A sum of squares for free fermions on an open chain of eight sites

The c are fermion operators, and n = c†c. There are N particles. Enclose the lowest eigenvalue E₀ of
  H = −n₂ − 2n₃ − 2n₆ − n₇ − (2c†₁c₂ + 3c†₂c₃ + c†₃c₄ + c†₄c₅ + 3c†₅c₆ + 3c†₆c₇ + c†₇c₈ + h.c.); N = 2

Bounds are rounded outwards (lower ones down, upper ones up). Unless stated otherwise, percentages come from the rounded numbers as printed.

The aim is to write the energy as a constant plus squares A†A, whose means cannot be negative. H is unchanged by complex conjugation. Average the ground state over the group that this generates, and write ≃ between operators that then have equal means. Then H ≃ −n₂ − 2n₃ − 2n₆ − n₇ − 4c†₁c₂ − 6c†₂c₃ − 2c†₃c₄ − 2c†₄c₅ − 6c†₅c₆ − 6c†₆c₇ − 2c†₇c₈. Take
  A₁ = 5c₄ − 9c₅ + 6c₆ − 3c₈
    A₁†A₁ = 25n₄ + 81n₅ + 36n₆ + 9n₈ − (45c†₄c₅ − 30c†₄c₆ + 15c†₄c₈ + 54c†₅c₆ − 27c†₅c₈ + 18c†₆c₈ + h.c.) ≃ 25n₄ + 81n₅ + 36n₆ + 9n₈ − 90c†₄c₅ + 60c†₄c₆ − 30c†₄c₈ − 108c†₅c₆ + 54c†₅c₈ − 36c†₆c₈
  A₂ = c₄ + 3c₅ − 6c₆ + 6c₇ − 3c₈
    A₂†A₂ = n₄ + 9n₅ + 36n₆ + 36n₇ + 9n₈ + (3c†₄c₅ − 6c†₄c₆ + 6c†₄c₇ − 3c†₄c₈ − 18c†₅c₆ + 18c†₅c₇ − 9c†₅c₈ − 36c†₆c₇ + 18c†₆c₈ − 18c†₇c₈ + h.c.) ≃ n₄ + 9n₅ + 36n₆ + 36n₇ + 9n₈ + 6c†₄c₅ − 12c†₄c₆ + 12c†₄c₇ − 6c†₄c₈ − 36c†₅c₆ + 36c†₅c₇ − 18c†₅c₈ − 72c†₆c₇ + 36c†₆c₈ − 36c†₇c₈
  A₃ = 2c₁ − 4c₂ + 3c₃ − c₄
    A₃†A₃ = 4n₁ + 16n₂ + 9n₃ + n₄ − (8c†₁c₂ − 6c†₁c₃ + 2c†₁c₄ + 12c†₂c₃ − 4c†₂c₄ + 3c†₃c₄ + h.c.) ≃ 4n₁ + 16n₂ + 9n₃ + n₄ − 16c†₁c₂ + 12c†₁c₃ − 4c†₁c₄ − 24c†₂c₃ + 8c†₂c₄ − 6c†₃c₄
  A₄ = 3c†₁ + 6c†₂ + 6c†₃ + 2c†₄
    A₄†A₄ = 85 − 9n₁ − 36n₂ − 36n₃ − 4n₄ − (18c†₁c₂ + 18c†₁c₃ + 6c†₁c₄ + 36c†₂c₃ + 12c†₂c₄ + 12c†₃c₄ + h.c.) ≃ 85 − 9n₁ − 36n₂ − 36n₃ − 4n₄ − 36c†₁c₂ − 36c†₁c₃ − 12c†₁c₄ − 72c†₂c₃ − 24c†₂c₄ − 24c†₃c₄
  A₅ = c†₄ + 3c†₅ + 6c†₆ + 4c†₇ + c†₈
    A₅†A₅ = 63 − n₄ − 9n₅ − 36n₆ − 16n₇ − n₈ − (3c†₄c₅ + 6c†₄c₆ + 4c†₄c₇ + c†₄c₈ + 18c†₅c₆ + 12c†₅c₇ + 3c†₅c₈ + 24c†₆c₇ + 6c†₆c₈ + 4c†₇c₈ + h.c.) ≃ 63 − n₄ − 9n₅ − 36n₆ − 16n₇ − n₈ − 6c†₄c₅ − 12c†₄c₆ − 8c†₄c₇ − 2c†₄c₈ − 36c†₅c₆ − 24c†₅c₇ − 6c†₅c₈ − 48c†₆c₇ − 12c†₆c₈ − 8c†₇c₈
  (Σn − 2) = −2 + n₁ + n₂ + n₃ + n₄ + n₅ + n₆ + n₇ + n₈, whose mean is 0
Let W = A₁†A₁ + 2A₂†A₂ + 6A₃†A₃ + 2A₄†A₄ + 3A₅†A₅ − 72(Σn − 2), and compare it with the energy term by term:
operator | coefficient in W | in 48H
c†₁c₂ | 6·(−16) + 2·(−36) = −168 | −192
c†₂c₃ | 6·(−24) + 2·(−72) = −288 | −288
c†₃c₄ | 6·(−6) + 2·(−24) = −84 | −96
c†₄c₅ | −90 + 2·6 + 3·(−6) = −96 | −96
c†₅c₆ | −108 + 2·(−36) + 3·(−36) = −288 | −288
c†₆c₇ | 2·(−72) + 3·(−48) = −288 | −288
c†₇c₈ | 2·(−36) + 3·(−8) = −96 | −96
n₂ | 6·16 + 2·(−36) − 72 = −48 | −48
n₃ | 6·9 + 2·(−36) − 72 = −90 | −96
n₆ | 36 + 2·36 + 3·(−36) − 72 = −72 | −96
n₇ | 2·36 + 3·(−16) − 72 = −48 | −48
n₄ | 25 + 2 + 6 + 2·(−4) + 3·(−1) − 72 = −50 | 0
c†₄c₆ | 60 + 2·(−12) + 3·(−12) = 0 | 0
c†₄c₈ | −30 + 2·(−6) + 3·(−2) = −48 | 0
n₅ | 81 + 2·9 + 3·(−9) − 72 = 0 | 0
c†₅c₈ | 54 + 2·(−18) + 3·(−6) = 0 | 0
c†₆c₈ | −36 + 2·36 + 3·(−12) = 0 | 0
n₈ | 9 + 2·9 + 3·(−1) − 72 = −48 | 0
c†₄c₇ | 2·12 + 3·(−8) = 0 | 0
c†₅c₇ | 2·36 + 3·(−24) = 0 | 0
n₁ | 6·4 + 2·(−9) − 72 = −66 | 0
c†₁c₃ | 6·12 + 2·(−36) = 0 | 0
c†₁c₄ | 6·(−4) + 2·(−12) = −48 | 0
c†₂c₄ | 6·8 + 2·(−24) = 0 | 0
1 | 2·85 + 3·63 − 72·(−2) = 503 | 0
So 48H ≃ W − 503 + 66n₁ − 6n₃ + 50n₄ − 24n₆ + 48n₈ − 24c†₁c₂ + 48c†₁c₄ − 12c†₃c₄ + 48c†₄c₈. As ⟨W⟩ ≥ 0 and products of n's have means in [0, 1] and the other terms in [−½, ½], E₀ ≥ (−503 − 6 − 24 − 12 − 24 − 6 − 24)/48 = −599/48 ≥ −12.4792.

For an upper bound, take the product (unnormalized; a ket lists its sites' occupations, and its own creation operators stand in the order of those sites):
  2|1000⟩ + 5|0100⟩ + 5|0010⟩ + |0001⟩ on sites 1, 2, 3 and 4, with ⟨c†₁c₂⟩ = 2/11, ⟨c†₂c₃⟩ = ⟨n₂⟩ = ⟨n₃⟩ = 5/11, ⟨c†₃c₄⟩ = 1/11
  3|1000⟩ + 6|0100⟩ + 4|0010⟩ + |0001⟩ on sites 5, 6, 7 and 8, with ⟨c†₅c₆⟩ = 9/31, ⟨c†₆c₇⟩ = 12/31, ⟨c†₇c₈⟩ = 2/31, ⟨n₆⟩ = 18/31, ⟨n₇⟩ = 8/31
The blocks are created one after another. Between two of them, hopping has mean 0, and densities are independent. This gives −4·(2/11) − 6·(5/11) − 2·(1/11) − 6·(9/31) − 6·(12/31) − 2·(2/31) = −2670/341 from the hopping and −3·(5/11) − 2·(18/31) − 8/31 = −949/341 from the site terms. So ⟨H⟩ = −329/31 ≤ −10.6129.

Hence −12.4792 ≤ E₀ ≤ −10.6129, a gap of 24% of the energy that the trial state gains by hopping (7.830). Numerically (uncertified) E₀ ≈ −10.6621, so the lower bound has 97% of the slack. Of the unrounded lower bound's slack in the ground state, in shares rounded to add up, the squares in turn hold 1%, 1%, under 1%, 2%, 1%, and the leftover terms 95%.